Particular solutions in a notched hexagon

The vertices are A(0, 0), B(3, 0), C(4, 2), D(2, 1), E(1, 2) and F(0, 1), anticlockwise. Enclose the lowest eigenvalues of the continuum −∇² with hard walls.

Bounds are rounded outwards (lower ones down, upper ones up), and the relative error ε is rounded up.

In polar coordinates about a corner, with θ = 0 on the next side and continuous across the polygon, write [ν] = J_ν(2.48r) sin νθ. If ν is a multiple of 180°/angle, this vanishes on both adjacent sides. The sum u of the terms below solves −∇²u = 2.48²u exactly, and is fitted to be small on the walls. Every fit starts from an accurate finite-element estimate of the level.

corner | angle | terms | r, θ at (1, 0.8) | value there
A | 90° | −0.4[2] + 0.83[4] | 1.281, 38.7° | −0.1335
B | 116.57° | 0.06[1.544] + 1.06[3.088] | 2.154, 94.8° | −0.3170
C | 36.87° | −0.84[4.882] | 3.231, −4.8° | 0.0507
D | 251.57° | 1.14[0.716] + 0.72[1.431] + 1.45[2.147] + 0.13[2.862] − 0.4[3.578] − 1.43[4.293] | 1.020, 56.3° | 1.2835
E | 90° | −1.63[2] − 0.49[4] | 1.200, 45.0° | −0.7916
F | 135° | 1.45[4/3] − 0.54[8/3] − 1.59[4] | 1.020, 78.7° | 0.9064

side | u at its midpoint, corner by corner | proved bound on its size along the side
AB | −0.1224 − 0.1992 + 0.1499 + 0.1814 = 0.0097 | 0.020
BC | −0.231 + 0.454 − 0.486 + 0.241 = −0.022 | 0.037
CD | −0.131 + 0.430 − 0.150 − 0.156 = −0.007 | 0.041
DE | 0.017 − 0.244 + 0.305 − 0.067 = 0.011 | 0.022
EF | −0.3065 + 0.1963 − 0.0279 + 0.1456 = 0.0075 | 0.015
FA | 0.1269 − 0.1060 + 0.2487 − 0.2626 = 0.0070 | 0.0077

On the disc of radius 0.8 about (1, 0.8), the angular mean of u is 0.9985 J₀(2.48r), whose square integrates to 0.9985²π×0.8²(J₀² + J₁²), with J₀ = 0.2331 and J₁ = 0.5777 at the rim. So ‖u‖ ≥ 0.882. Then ε = (wall maximum)√area/‖u‖ ≤ 0.041√5/0.882 ≤ 0.11, and Moler–Payne puts a level between 2.48²/(1 ± ε), in [5.54, 6.92]. It is λ₁, since finite elements prove λ₂ ≥ 9.65. Longer sums, with the wavenumber refitted, give:

terms | relative error ε | lower | upper | time
24 | 0.0028 | 6.194 | 6.229 | 0.4 s
32 | 0.00054 | 6.2081 | 6.2149 | 0.4 s
40 | 0.00010 | 6.2108 | 6.2121 | 0.5 s
48 | 2.8×10⁻⁵ | 6.21126 | 6.21162 | 0.6 s

With one corner left out and all 40 terms placed at the others, ε is 0.52 without D (ν = 0.716), 0.022 without F (ν = 4/3), 0.0044 without B (ν = 1.544), 0.00017 without C (ν = 4.882), 0.00014 without A (ν = 2) and 0.00010 without E (ν = 2).

Higher levels are enclosed in the same way, and numbered by finite-element bounds on their neighbours.

level | the one before ≤ | the next ≥ | ε, 48 terms | enclosure
2 | 6.22 | 13.5 | 7.8×10⁻⁵ | 9.7582 to 9.7598
3 | 9.76 | 16.7 | 0.00013 | 13.7167 to 13.7204
4 | 13.8 | 19.3 | 6.7×10⁻⁵ | 17.0186 to 17.0210